Temple's bound for an excited level of LiHeH⁵⁺ as a bent triatomic

Nuclei 1–3, of charges 3, 2, 1, are fixed in the xy plane with R₁₂ = 1.2, R₂₃ = 1.8 and an angle of 75° at 2, which the x axis bisects. An electron in ℝ³, at distances r₁, r₂, r₃ from them, has H = −½Δ − 3/r₁ − 2/r₂ − 1/r₃ in atomic units. We enclose the lowest level E that transforms like z under Cs, about the centroid, from a trial function's mean ⟨H⟩ and variance σ².

Bounds are rounded outwards (lower ones down, upper ones up), and gaps come from the printed numbers. Each basis's ⟨H⟩ and Eckart's numerator are rounded up, and ρ and Eckart's denominator down.

The point group is Cs, and no two sites are equivalent. The distances, which the sums use unrounded, are
site | to 1 | to 2 | to 3 | others' charge/distance, summed
1 | 0 | 1.2 | 1.89 | 2.20
2 | 1.2 | 0 | 1.8 | 3.06
3 | 1.89 | 1.8 | 0 | 2.70

All trial functions below have E's symmetry. If ρ is at most the next level of that symmetry, then ⟨(H−E)(H−ρ)⟩ ≥ 0, so E ≥ ⟨H⟩ − σ²/(ρ − ⟨H⟩) once ⟨H⟩ < ρ. Birman–Schwinger with N Sturmian shells on each of the 3 sites and a bounded tail certifies these floors under the first three such levels:
N | lowest | second | third | time
2 | −3.33 | −2.49 | −2.32 | 10 ms
4 | −2.99 | −1.91 | −1.80 | 10 ms
6 | −2.97 | −1.88 | −1.78 | 20 ms
8 | −2.96 | −1.87 | −1.78 | 50 ms
12 | −2.96 | −1.87 | −1.78 | 0.7 s
14 | −2.954 | −1.863 | −1.776 | 2.4 s
So take ρ = −1.87.

Now give each site Gaussians with exponents 0.04×2.5ʲ, j = 0–16 for p, 0–7 for d and 2–5 for f, and keep their combinations of that symmetry; the interval integrals take 1.5 s. Temple uses the Ritz vector, and Lehmann's bound is Temple's maximized over the basis, which grows in j or in angular momentum, whichever gives the smaller σ². The split is the percentage of σ² within 0.06 of a site, from 0.06 to 0.6, and beyond 0.6 (uncertified).
basis | size | ⟨H⟩ | σ² ≤ | split | Temple | Lehmann | its gap/(−E)
p, j≤4 | 15 | −2.903 | 0.372 | 1/60/39 | −3.27 | −3.16 | 8.7%
p, j≤6 | 21 | −2.916 | 0.154 | 3/29/68 | −3.07 | −3.04 | 4.2%
pd, j≤6 | 63 | −2.9523 | 0.0369 | 12/70/18 | −2.987 | −2.980 | 0.94%
pd, j≤8 | 75 | −2.95251 | 0.00975 | 17/19/64 | −2.9616 | −2.9610 | 0.29%
pdf, j≤8 | 111 | −2.95327 | 0.00296 | 56/23/21 | −2.9561 | −2.9559 | 0.089%
pdf, j≤11 | 120 | −2.953276 | 0.000794 | 7/16/77 | −2.95401 | −2.95388 | 0.020%
pdf, j≤16 | 135 | −2.953276 | 0.000757 | 2/18/80 | −2.95398 | −2.95384 | 0.019%
In the last row Temple's bound is 0.000757/1.08 ≈ 0.00070 under ⟨H⟩, and beats the Sturmian floor −2.954.

Raising the top exponent from 9.8 to 61 divides σ² by 3.8 and lifts Temple's bound by 0.025, while the unrounded ⟨H⟩ moves by 0.0002. In the row p, j≤4, Lehmann's vector cuts Temple's error, measured from −2.953276, 1.5-fold although only 85% of it is the wanted state; 5% is the last row's second Ritz state, at −1.86.

Leaving out some of the 135 functions moves the two unrounded bounds as follows:
left out | ⟨H⟩ rises by | Lehmann falls by
j>8 | 2.0×10⁻⁶ | 0.0020
exponents up to 0.1 | 3.9×10⁻⁶ | 1.6×10⁻⁵
d | 0.024 | 0.038
f | 0.00076 | 0.0048
those on {1} | 0.077 | 0.084
those on {2} | 0.016 | 0.029
those on {3} | 0.00091 | 0.0020

With ρ = −2.49 from N = 2, Temple's last gap would be 0.0016 in place of 0.00070. Lehmann's method with two levels under ρ = −1.78 gives E ≥ −2.95380. Its floor for the second level of this symmetry is no better than the Sturmian one, which, with the second Ritz value, puts that level in [−1.8630, −1.8618], which is [1.0902, 1.0920] above E. By Eckart's inequality, at most (⟨H⟩ − E)/(ρ − E) ≤ 0.00053/1.08 ≤ 0.00050 of the last Ritz vector's squared norm lies outside the true state. Altogether −2.9538 ≤ E ≤ −2.953276.